Temple's bound with a proved gap for a 16-site piece of the square lattice in the Hubbard model

The sites, with one orbital each, lie on a square grid:

 1   2   3   4   5
 6   7   8   9  10  11  12
    13  14  15  16

The 22 nearest-neighbour bonds are 1–2–3–4–5, 6–7–…–12, 13–14–15–16, 1–6, 2–7, 3–8, 4–9, 5–10, 7–13, 8–14, 9–15 and 10–16. The Hamiltonian is H = −t Σ hᵢⱼ + U Σ nᵢ↑nᵢ↓, where hᵢⱼ = Σσ (c†ᵢσ cⱼσ + h.c.) hops along a bond. Here t = 1 and U = 3, so energies are in units of t.

With three electrons and total spin 1/2, this finite lattice model has 1,360 multiplets, with energies E₀ ≤ E₁ ≤ …. We bound E₀ from both sides, using only products of the Hamiltonian with vectors.

Bounds are rounded outwards: lower ones (including Temple's ρ) down, and upper ones (the mean energies) up. Differences and percentages come from the printed numbers.

Temple's inequality says that a state with mean energy m and variance σ² gives E₀ ≥ m − σ²/(ρ − m), provided that m < ρ ≤ E₁. It follows from ⟨(H − E₀)(H − ρ)⟩ ≥ 0. A Ritz value for E₁ is an upper bound, so it can't serve as ρ. But the repulsion is positive, so no level Eⱼ falls as U grows, and at U = 0 all are known. The one-electron levels are ±3.1180, ±2.3655, ±1.6970, ±1.4677, ±1, ±0.6895, ±0.3498 and ±0.2257. Listing their occupations from the lowest up, the free doublets begin:

level | occupations | energy
E₀ | 21 | −8.6015
E₁ | 201 | −7.9330
E₂ | 12 | −7.8490
E₃ | 2001 | −7.7037
E₄ | 20001 | −7.2360
E₅–E₆ | 111 | −7.1805

So ρ = −7.933 is valid at U = 3. The trial states are Lanczos vectors grown from the free ground doublet, which has Σ⟨nᵢ↑nᵢ↓⟩ = 0.0012 + 2×0.0092 + 0.0078 + 2×0.0027 + 0.0019 + 0.0252 + 0.0315 + 0.0350 + 0.0177 + 0.0005 + 0.000009 + 0.0063 + 0.0083 + 0.0029 ≈ 0.1621, and so m ≈ −8.6015 + 3×0.1621. The tridiagonal matrix begins with −8.12, 0.87, −0.77, −1.15, −0.25 on its diagonal and 1.11, 2.89, 3.09, 3.06 beside it. Lehmann's bound is Temple's for the vector of the same Krylov space that makes it highest. Widths are shares of the 0.160 that m gains in all.

Lanczos steps | m ≥ E₀ | σ² | ρ − m | Temple | width | Lehmann | width
0 | −8.114 | 1.22 | 0.181 | −14.9 | 4241% | −14.9 | 4241%
1 | −8.249 | 0.121 | 0.316 | −8.64 | 244% | −8.60 | 219%
2 | −8.267 | 0.0264 | 0.334 | −8.347 | 50% | −8.331 | 40%
3 | −8.272 | 0.00760 | 0.339 | −8.295 | 14% | −8.289 | 11%
4 | −8.2732 | 0.00217 | 0.3402 | −8.2796 | 4.0% | −8.2777 | 2.8%
6 | −8.27371 | 0.000415 | 0.34071 | −8.2750 | 0.81% | −8.27439 | 0.43%
8 | −8.273796 | 0.000046 | 0.340796 | −8.27394 | 0.090% | −8.273880 | 0.053%
10 | −8.2738059 | 0.0000078 | 0.3408059 | −8.273829 | 0.014% | −8.273819 | 0.0082%

Taking E₀ ≈ −8.2738059, after one step the upper bound is off by 0.025 and Temple's by 0.37. The inequality allows the admixed states to sit at ρ, 0.341 above E₀, while their typical excitation energy σ²/(m − E₀) is 0.121/0.025 ≈ 4.8. The numerical E₁ ≈ −7.647 in place of ρ would narrow Temple's last bracket by a factor of 1.84. Temple's last bound is −8.273829, and Lehmann's best gives −8.273819 ≤ E₀ ≤ −8.2738059. This doublet is nondegenerate, with the next at least 0.3408059 higher.